Proving the ground-state spin of a seven-site cluster with 13 bonds as a hopping varies

The seven sites have one orbital each, and the 13 bonds are 1–2–…–7, 1–5, 1–6, 2–6, 3–6, 4–6, 4–7 and 5–7. The Hamiltonian is H = −t Σ hᵢⱼ + U Σ nᵢ↑nᵢ↓, where hᵢⱼ = Σσ (c†ᵢσ cⱼσ + h.c.) hops along a bond. Here t = 1 and U = 8, so energies are in units of t.

Let H(λ) be this Hamiltonian with the hopping on 4–7 and 5–7 multiplied by λ. E(S) is the finite model's lowest energy with six electrons and total spin S. Which spin is lowest at each point of 0.2 ≤ λ ≤ 0.6?

Lower bounds are rounded down, intervals where the spin is proved are rounded inwards, and those that contain a crossing outwards. Percentages come from the printed intervals.

Values on a grid prove nothing in between, but each E is a minimum of functions linear in λ, and so is concave. It therefore lies above the chord through any two lower bounds, between their points, and below the straight line ⟨H(λ)⟩ of any one trial state, whose slope is that state's hopping energy on the scaled bonds per unit λ. The lower bounds below come from verified Cholesky factorizations (the numbers of multiplets are 490 for S = 0 and 588 for S = 1; 0.7 s in all), and the lines from the lowest state at each point, rounded upwards.

λ | E(0) ≥ | line above E(0) | E(1) ≥ | line above E(1) | other spins ≥
0.2 | −5.0086 | −4.9568 − 0.2583λ | −5.0385 | −5.0273 − 0.0556λ | −4.1924
0.3 | −5.0428 | −4.9146 − 0.427λ | −5.0468 | −5.0135 − 0.1107λ | −4.1941
0.31 | −5.0472 | −4.9094 − 0.444λ | −5.0480 | −5.0119 − 0.1161λ | −4.1944
0.6 | −5.2463 | −4.6936 − 0.921λ | −5.1045 | −4.9391 − 0.2755λ | −4.2140

The lines above E(1) from λ = 0.2 and 0.3 meet at λ ≈ 0.2505, at a height of −5.0412. The nearest rival chord, under E(0), is at −5.0259 there and clears both ends too, so S = 1 on that whole interval. The points were chosen one at a time, each near the middle of a long stretch that was still open. Using every interval's chords and the lines from its two ends, they decide this much:

point added | proved | share of the range left open
0.2 and 0.6 | S = 1 on (0.2, 0.255); S = 0 on (0.413, 0.6) | 40%
0.3 | S = 1 on (0.2, 0.306); S = 0 on (0.318, 0.6) | 3.0%
0.31 | S = 1 on (0.2, 0.311); S = 0 on (0.314, 0.6) | 0.75%

The triplet and the singlet cross somewhere in 0.311 ≤ λ ≤ 0.314. At λ = 0.31 their lines' slopes are −0.1161 and −0.444, so raising λ favours the singlet.